The order of the levels of the Gaussian-screened Coulomb potential

In the continuum in three dimensions, H = −½∇² + V(r) in atomic units, with V(r) = −e^(−0.001r²)/r. A level's label starts with its number of radial nodes plus ℓ + 1. In what order do the lowest levels come, and how short a proof does each step have?

Bounds are rounded outwards (lower ones down, upper ones up), and each staircase's heights away from the curve that it bounds, sometimes with an extra margin. Gaps between levels come from the printed numbers.

At a fixed energy ε, w = √r times the radial function obeys w″ = Qw in the variable ln r, with Q = (ℓ + ½)² + 2r²(V − ε). By Sturm's theorem its zeros count the sector's levels below ε, and raising Q can only remove zeros. So a staircase above Q can prove that one level is below ε, and a staircase below Q that the next is above. The table lists consecutive levels from a validated integration, with the running number of states, not counting spin. It then gives the gap to the next level, between the middles of their intervals and relative to the lower one's binding energy, a separating ε, and the fewest steps found for the two staircases, with at most 60 each and round radii.

level | E between | states | gap | ε | steps
1s | −0.4986 and −0.4985 | 1 | 76% | −0.23 | 5 + 2
2p | −0.120153 and −0.120152 | 4 | 0.78% | – | none found
2s | −0.119214 and −0.119213 | 5 | 61% | −0.07 | 7 + 3
3d | −0.04615 and −0.04614 | 10 | 3.2% | – | none found
3p | −0.044648 and −0.044647 | 13 | 1.7% | – | none found
3s | −0.043891 and −0.043890 | 14 | 61% | −0.025 | 11 + 3
4f | −0.01718 and −0.01717 | 21 | 7.5% | – | none found
4d | −0.015890 and −0.015889 | 26 | 5.4% | – | none found
4p | −0.015026 and −0.015025 | 29 | – | – | –

On a step of height ±k², let a be k times its length in ln r. Then y = w′/w becomes k(y + k tanh a)/(k + y tanh a) for +k², and k(y − k tan a)/(k + y tan a) for −k². A finite first step starts w at y = k, and the last step adds a zero if it's entered with y < −k. A wall is an infinitely high step, which starts w at zero or ends the count. Each row gives the radius where a step ends, its height (proved in interval arithmetic), a, the new y and the zeros so far. The proof itself uses unrounded a and y.

For 1s < −0.23, Q = 0.25 + 0.46r² − 2r e^(−0.001r²), and a staircase above Q must give at least one zero:
r | height | a | y | zeros
0.36 | 0.26 | – | 0.5099 | 0
0.88 | −0.41 | 0.5723 | 0.06436 | 0
3.4 | −1.15 | 1.449 | −5.850 | 0
6.3 | 6.4 | 1.560 | 3.164 | 1
∞ | wall | – | – | 1

For 2p > −0.23, Q = 2.25 + 0.46r² − 2r e^(−0.001r²), and a staircase below Q must give no zeros:
r | height | a | y | zeros
20.5 | 0.0961 | – | 0.3100 | 0
∞ | 168.6328 | – | k ≈ 12.99 | 0

For 2s < −0.07, Q = 0.25 + 0.14r² − 2r e^(−0.001r²), and a staircase above Q must give at least two zeros:
r | height | a | y | zeros
0.255 | 0.26 | – | 0.5099 | 0
0.59 | −0.25 | 0.4194 | 0.1973 | 0
1.05 | −0.88 | 0.5407 | −0.3250 | 0
3.8 | −1.69 | 1.672 | 3.604 | 1
8.8 | −5.19 | 1.913 | −2.907 | 1
13.5 | 3.27 | 0.7738 | 39.84 | 2
∞ | wall | – | – | 2

For 3d > −0.07, Q = 6.25 + 0.14r² − 2r e^(−0.001r²), and a staircase below Q must give no zeros:
r | height | a | y | zeros
3.3 | 1.246 | – | 1.116 | 0
18 | −0.304 | 0.9354 | 0.09842 | 0
∞ | 25.572 | – | k ≈ 5.057 | 0

For 3s < −0.025, Q = 0.05(5 + r²) − 2r e^(−0.001r²), and a staircase above Q must give at least three zeros:
r | height | a | y | zeros
0.18 | 0.3 | – | 0.5477 | 0
0.38 | −0.1 | 0.2363 | 0.3328 | 0
0.64 | −0.5 | 0.3686 | 0.05048 | 0
0.95 | −1 | 0.3950 | −0.3589 | 0
3.6 | −1.6 | 1.685 | 3.070 | 1
4.9 | −6.2 | 0.7677 | 0.3046 | 1
7.7 | −8.1 | 1.286 | −6.903 | 1
16.5 | −11.2 | 2.551 | −1.954 | 2
21 | −4.7 | 0.5228 | −6.665 | 2
32 | 28.5 | 2.249 | 6.536 | 3
∞ | wall | – | – | 3

For 4f > −0.025, Q = 12.25 + 0.05r² − 2r e^(−0.001r²), and a staircase below Q must give no zeros:
r | height | a | y | zeros
6.9 | 1.47 | – | 1.212 | 0
19.5 | −1.34 | 1.203 | −0.4813 | 0
∞ | 4.59 | – | k ≈ 2.142 | 0